A renormalized lower bound for the spin-1 XX chain with single-ion anisotropy

Each site n ∈ ℤ has a spin Sₙ of length 1 (ħ = 1), and

H = Σₙ [SˣₙSˣₙ₊₁ + SʸₙSʸₙ₊₁ + 0.5 (Sᶻₙ)²].

Bound the ground-state energy per site, e, by consistent marginals that a matrix-product tensor compresses.

Bounds are rounded outwards (lower ones down, upper ones up). Gaps come from the printed numbers.

Turning every second spin by π about y makes the summand −SˣₙSˣₙ₊₁ + SʸₙSʸₙ₊₁ + 0.5 (Sᶻₙ)², and all below is in that frame. Take the matrix-product state with A(+) = [[−8, −6], [−6, 0]], A(0) = [[15, 0], [0, −8]] and A(−) = [[−8, 6], [6, 0]]. On the entries 11, 12, 22 of a symmetric M, its transfer map M → ΣAMAᵀ is [[353, 0, 72], [0, −48, 0], [72, 0, 64]], with leading eigenvalue 369.94. Contracting with the fixed point [[0.809, 0], [0, 0.191]] (shown rounded) on both sides gives ⟨SˣₙSˣₙ₊₁⟩ = 0.79757, ⟨SʸₙSʸₙ₊₁⟩ = −0.28416 and ⟨(Sᶻₙ)²⟩ = 0.41464, so e ≤ −0.8744. Bond dimension χ = 48 gives e ≤ −0.8902. The best product state found has −0.7656, which puts the correlation energy at about 0.1246. Gaps to −0.8902, in brackets below, are fractions of that.

Minimizing the energy over density matrices of a window whose left and right marginals agree gives e ≥ −1.187 on 2 sites (238%), −1.00001 on 3 (88%), −0.951 on 4 (49%) and −0.929 on 5 (31%), the last in 1 s.

Beyond four sites, keep only ω = (1⊗W⊗1)ρ(1⊗W⊗1)ᵀ, of side 9χ², where W sends the inner spins to the product of their matrices: ++ → [[100, 48], [48, 36]], +0 → [[−120, 48], [−90, 0]], +− → [[28, −48], [48, −36]], 0+ → [[−120, −90], [48, 0]], 00 → [[225, 0], [0, 64]], 0− → [[−120, 90], [−48, 0]], −+ → [[28, 48], [−48, −36]], −0 → [[−120, −48], [90, 0]], −− → [[100, −48], [−48, 36]], and so on. If R and L multiply in one more spin's matrix on the right and on the left, the next length's ω′ ⪰ 0 has tr_right ω′ = (1⊗R)ω(1⊗R)ᵀ and tr_left ω′ = (L⊗1)ω(L⊗1)ᵀ. The state is also averaged over the rotation by π about z and the rotation by π about x, which the four-site ρ must respect. The true state meets all these conditions whatever the tensor, so each entry below is a lower bound on e. A column ends when it stalls, closes the gap or grows costly.

sites | side of ρ | the tensor above | a χ = 3 tensor with energy −0.8866
6 | 729 | −0.918 (22%), 0.1 s | −0.917 (22%), 1 s
8 | 6561 | −0.909 (15%), 0.2 s | −0.906 (13%), 3 s
12 | 3¹² | −0.904 (11%), 0.4 s | −0.8974 (5.8%), 6 s
16 | 3¹⁶ | −0.903 (10%), 0.6 s | −0.8951 (3.9%), 9 s
24 | 3²⁴ | −0.903 (10%), 1 s | −0.8940 (3.0%), 18 s
32 | 3³² | −0.903 (10%), 1 s | not run

Compression leaves a gap of 0.0038 at best in this table, 10 times smaller than the 0.0388 of five full sites. A random χ = 2 tensor gives −0.92301 (26%) on 12 sites. Altogether −0.8940 ≤ e ≤ −0.8902. The lower bound comes from the table's entry for 24 sites and χ = 3, and the upper from the state with χ = 48, by separate certificates that are not printed.

uncertified mean, in the turned frame | optimum on 24 sites, χ = 3 | a trial state of large χ
SˣₙSˣₙ₊₁ | 0.5576 | 0.5856
SʸₙSʸₙ₊₁ | −0.5455 | −0.5138
(Sᶻₙ)² | 0.4185 | 0.4184